Glauber dynamics of the Blume–Capel model on the honeycomb lattice with a site on every edge

Every site of the honeycomb lattice with a site on every edge (each corner site has 3 neighbours; each edge site has 2 neighbours) has a spin +, 0 or −. A configuration's weight has a factor 2/3 per bond that is ++ or −− (its inverse if +−). At rate 1 each site is redrawn given the rest. Bound the generator's least nonzero decay rate Δ, for all large periodic systems whose sides are multiples of 6 cells.

All bounds and ranges are rounded outwards (lower limits down, upper ones up). The percentage width comes from the printed bounds.

Dobrushin's bound. A one-site difference between two coupled copies heals at rate 1. It spreads to a neighbour no faster than its influence, the total variation by which it changes that neighbour's law. So Δ ≥ 1 − Σ influence. Throughout, outside neighbours are treated as independent, even if shared or adjacent, which only adds cases. A site's law, as one neighbour (the partner) changes, with one row for each value of its odds, up to symmetry:
other neighbours | odds +:0:− without the partner | odds if the partner is +, 0, − | influence (decimals rounded up)
corner site:
+− | 1:1:1 | 4:6:9, 1:1:1, 9:6:4 | 5/19
+0 | 4:6:9 | 16:36:81, 4:6:9, 1:1:1 | 110/399
++ | 16:36:81 | 64:216:729, 16:36:81, 4:6:9 | 0.2489
edge site:
0 | 1:1:1 | 4:6:9, 1:1:1, 9:6:4 | 5/19
+ | 4:6:9 | 16:36:81, 4:6:9, 1:1:1 | 110/399
Here weighting corner and edge sites 5:4 multiplies each term by the neighbour's weight over the site's, and 1 − max((12/5)·110/399, (5/2)·110/399) gives Δ ≥ 124/399.

Pairs. Minus the generator is a sum H of projectors hₓ = 1 − (conditional average over site x), which commute unless adjacent, so H² ≥ H + Σ{h,h′} over bonds. Also {h,h′} ≥ −c(th + h′/t) for any t > 0, with c the two sites' maximal correlation given the rest. The largest distinct values:
their odds without each other | joint weights | c²
16:36:81, 4:6:9 | [[64,144,324], [216,324,486], [729,729,729]] | 0.0501
16:36:81, 1:1:1 | [[64,96,144], [216,216,216], [729,486,324]] | 0.0520
4:6:9, 4:6:9 | [[16,36,81], [36,54,81], [81,81,81]] | 0.0608
4:6:9, 1:1:1 | [[16,24,36], [36,36,36], [81,54,36]] | 0.0643
4:6:9, 9:6:4 | [[16,16,16], [36,24,16], [81,36,16]] | 0.0585
1:1:1, 1:1:1 | [[4,6,9], [6,6,6], [9,6,4]] | 25/361
So c ≤ 5/19. Then weighting corner and edge sites 5:4 multiplies each term by the neighbour's weight over the site's, and 1 − max((12/5)·5/19, (5/2)·5/19) gives Δ ≥ 13/38.

The coefficient of h may depend on the other sites, which h leaves alone. An exact check shows {h,h′} + ah + a′h′ ≥ 0 with these a, listed by the site's odds without its partner, for partner +, 0, −:
corner site: 16:36:81 → 0.21, 0.16, 0.17; 4:6:9 → 0.23, 0.2, 0.21; 1:1:1 → 0.23, 0.21, 0.23; 9:6:4 → 0.21, 0.2, 0.23; 81:36:16 → 0.17, 0.16, 0.21
edge site: 4:6:9 → 0.31, 0.29, 0.31; 1:1:1 → 0.33, 0.31, 0.33; 9:6:4 → 0.31, 0.29, 0.31
Over its bonds, a site's a add up, for example, to 0.17 + 2·0.23 = 0.63 amid ++− (corner); 2·0.2 + 0.23 = 0.63 amid +00 (corner); 0.21 + 0.21 + 0.21 = 0.63 amid +0− (corner); 0.23 + 2·0.2 = 0.63 amid 00− (corner); 0.29 + 0.33 = 0.62 amid +0 (edge); 0.31 + 0.31 = 0.62 amid +− (edge); 0.33 + 0.29 = 0.62 amid 0− (edge). The largest possible sum is 0.63, so Δ ≥ 0.37.

Clusters. A semidefinite program shares the products in H² among the bonds and the connected sets of k sites, so that each set's Σb{h,h′} + Σah is ≥ 0 for every boundary. Then Δ ≥ 1 − Σa, summed over the sets that contain a site.
k | shapes | boundary cases | Δ ≥ (each a constant) | Δ ≥ (each a depends on the neighbours) | unknowns in the latter | seconds
2 | 1 | 15 | 0.355 | 0.390 | 24 | 0.04
3 | 2 | 48 | 0.371 | 0.3985 | 76 | 0.7
4 | 2 | 70 | 0.387 | 0.4007 | 111 | 27
Without the positive products of non-neighbours, k = 4 gives 0.3980.

Upper bound. Δ ≤ ⟨H²⟩/⟨H⟩ for any test function. Take Σεₓuₓ, with u = 1, 0, −1 on +, 0, − and ε alternating in sign, of size 4:3 on corner and edge sites. With dₓ = hₓuₓ, the ratio is 1 + 2Σ_bonds Re(ε*ε′)⟨dd′⟩/Σ_sites |ε|²⟨d²⟩. Each average lies between its extremes over all boundary conditions of a surrounding patch:
patch | ⟨d²⟩ corner | ⟨d²⟩ edge | ⟨dd′⟩ | Δ ≤
5 sites (0.01 s) | 0.555 to 0.574 | 0.588 to 0.602 | 0.137 to 0.144 | 0.431
10 sites (0.03 s) | 0.565 to 0.569 | 0.596 to 0.598 | 0.141 to 0.1421 | 0.4090
12 sites (0.2 s) | 0.566 to 0.569 | 0.5966 to 0.5975 | 0.1412 to 0.142 | 0.4080
Per cell, the last is 1 + (−144·0.1412)/(32·0.569 + 27·0.5975). So 0.4007 ≤ Δ ≤ 0.4080, a width of 1.8% of the upper bound.